Two fermions and an impurity in a one-dimensional trap

Two identical fermions A of mass 1 and an atom B of mass 1 move on a continuous line, each in a harmonic trap with ħ = ω = 1. Pairs repel by gδ(x − x′), with g(AB) = 3. E is the second level of even parity of the internal motion, without the centre of mass's ½.

Bounds are rounded outwards (lower ones down, upper ones up); a tiny safety margin can shift even round values. Gaps come from the printed numbers.

In mass-scaled coordinates this is a plane oscillator, where a pair of reduced mass μ makes a δ line of strength γ = g√μ: 3√(1/2) = 2.1213 for AB. Each ordering fills a wedge of angle φ, with cos²φ = (1/2) × (1/2)/1² = 1/4 (60.00°) for AAB and cos²φ = (1/2) × (1/2)/1² = 1/4 (60.00°) for ABA. Free levels are 3, 5, 5, 7, 7, 7, 9, 9, …, and hard cores on all three pairs give 3 + 180°/60.00° in AAB, so 5 ≤ E ≤ 6.

In the free states with (3, 1) and (1, 3) quanta along and across AA, √π V = 2 × 2.1213 × [[0.3457, 0.0527], [0.0527, 0.5801]] ≈ [[1.467, 0.224], [0.224, 2.461]], with eigenvalues 1.419 and 2.509, so first order estimates 5 + 1.419/√π = 5.801.

Weinstein weakens each line by letting it act on only n Hermite modes. With G their free resolvent, each negative eigenvalue of 1/γ + G(ε) is a level lifted above ε. One mode for each line lifts this level by less than 0.01.

Rayleigh–Ritz with polynomials in each wedge's polar coordinates gives upper bounds. Gaps are relative to the shift from 5, about 0.571.
n | trial functions | lower | upper | gap | time
1 | hard cores | 5.00 | 6.00 | 175% | 40 ms
2 | hard cores | 5.17 | 6.00 | 145% | 50 ms
4 | 36 | 5.5714 | 5.5737 | 0.40% | 60 ms
8 | 78 | 5.57147160 | 5.57147175 | 2.6×10⁻⁵% | 80 ms
So 5.57147160 ≤ E ≤ 5.57147175.

The same methods enclose the other low levels of this symmetry.
level | free | bounds (lower at n = 8) | all cores hard
lowest | 3 | [3.638770, 3.638771] | 1 + 180°/60.00° ≈ 4.000 in AAB
third | 5 | [5.866046, 5.866047] | 1 + 360°/60.00° ≈ 7.000 in AAB
fourth | 7 | [7.000000, 7.000001] | 1 + 360°/60.00° ≈ 7.000 in ABA
fifth | 7 | [7.522194, 7.522195] | 5 + 180°/60.00° ≈ 8.000 in AAB
sixth | 7 | [7.833399, 7.833402] | 3 + 360°/60.00° ≈ 9.000 in AAB

Scaling all couplings:
g(AB) | lower at n = 16 | upper
0.3 | 5.0795876 | 5.0795877
1.5 | 5.3579544 | 5.3579545
6 | 5.7549900 | 5.7549901
30 | 5.9472320 | 5.9472321